Six s and d bosons between the U(5) and SU(3) limits: the lowest L = 2 level

In the interacting boson model of a nucleus, six bosons occupy one s and five d states. With n_d the number of d bosons, d̃_m = (−1)^m d_(−m) and T_k = [d† × d̃] coupled to rank k,
H = 50 n_d − Q·Q − n_d², Q = d†s + s†d̃ − (√7/2) T₂,
in units of the quadrupole strength. Bound E, the lowest energy with angular momentum L = 2.

After allowing for any numerical error, bounds are rounded outwards (lower ones down, upper ones up), and gaps come from the printed numbers. In the pair matrices, diagonal elements are rounded down, and the others away from zero.

Q is a generator of SU(3), and Q·Q = C/2 − 3L(L + 1)/8, with the Casimir C = λ² + μ² + λμ + 3λ + 3μ. So at L = 2, H = f − 0.5 C, with f = 50 n_d − n_d² + 2.25, and E is at least the sum of the parts' minima. This L allows the d-boson seniorities τ = 1, 2, 4, 5 with n_d = τ, τ + 2, …, and f is least at n_d = 1, τ = 1. With C ≤ 12·15 (at λ = 12, μ = 0), E ≥ 51.25 − 90 ≥ −38.75.

H is also a sum over 15 pairs, once one-body terms are shared among 5 partners. On the pair states (s², d²) of spin 0, (sd, d²) of spin 2 and d² of spin 4, the pair Hamiltonian, rounded so that its lowest eigenvalues can only fall, is [−2, −4.4722; −4.4722, 13], [6.25, 3.7417; 3.7417, 17.25] and 15.5, with lowest eigenvalues ≥ −3.2322, 5.0979 and 15.5. So E ≥ 15·(−3.2322) ≥ −48.49. Fixing ⟨L·L⟩ = 6 gives −28.83.

Squares of one-body operators can't be negative, so they can be subtracted from H first, as can any multiple of L·L − 6, which vanishes in this sector. The best choice, rounded, is O₁†·O₁ + 1.51 (L·L − 6), with O₁ = −0.3 d†s + 2.2 s†d̃ + 0.1 (√7/2) T₂. The pair matrices become [−1.576, −1.5206; −1.5206, 26.122], [−0.9495, 3.3862; 3.3862, 21.3545] and −1.553, with lowest eigenvalues ≥ −1.6593, −1.4523 and −1.553. So E ≥ 15·(−1.6593) ≥ −24.89. Unrounded, the bound is −24.78. Reoptimized, it falls to −28.83 without the squares of rank 2, while any other one kind can be left out to these digits.

The lowest L = 2 states of the three symmetry limits, and diagonalization (41 states), give upper bounds. The relaxations' moments are uncertified.
source | bound on E | ⟨n_d⟩ | ⟨n_d²⟩ | ⟨Q·Q⟩
U(5) vibrator | ≤ 11.26 | 1.00 | 1.00 | 37.75
O(6) γ-soft rotor | ≤ 49.47 | 2.43 | 7.43 | 64.54
SU(3) rotor | ≤ 83.24 | 3.73 | 15.38 | 87.75
diagonalization | ≤ 5.68 | 1.14 | 1.55 | 50.01
with squares (40 ms) | ≥ −24.78 | 0.30 | 1.60 | 38.00
pairs and L·L (30 ms) | ≥ −28.83 | 0.44 | 2.61 | 47.98
So −24.78 ≤ E ≤ 5.68, with the lower bound from the unrounded squares, which aren't printed. Relative to the quadrupole energy 50.01, the gaps are 89% for the separate Casimirs, 69% for pairs with ⟨L·L⟩ fixed and 61% with squares. Those last two fix only the mean of L·L, and mixing 1/26 of the true L = 12 level into the L = 0 one meets that at the energy (1/26)·232.50 + (25/26)·(−33.75) ≈ −23.51, which no positivity condition could exclude.

Two lower bounds and the upper bound, for even L up to 8:
L | Casimirs | with squares | E ≤
0 | −90.00 | −33.80 | −33.75
2 | −38.75 | −24.78 | 5.68
4 | 13.50 | −3.03 | 46.34
6 | 66.75 | 33.92 | 89.12
8 | 121.00 | 86.15 | 134.36
E(2) − E(0) lies between 8.97 and 39.48, and the ratio [E(4) − E(0)]/[E(2) − E(0)] between 1.19 and 8.93.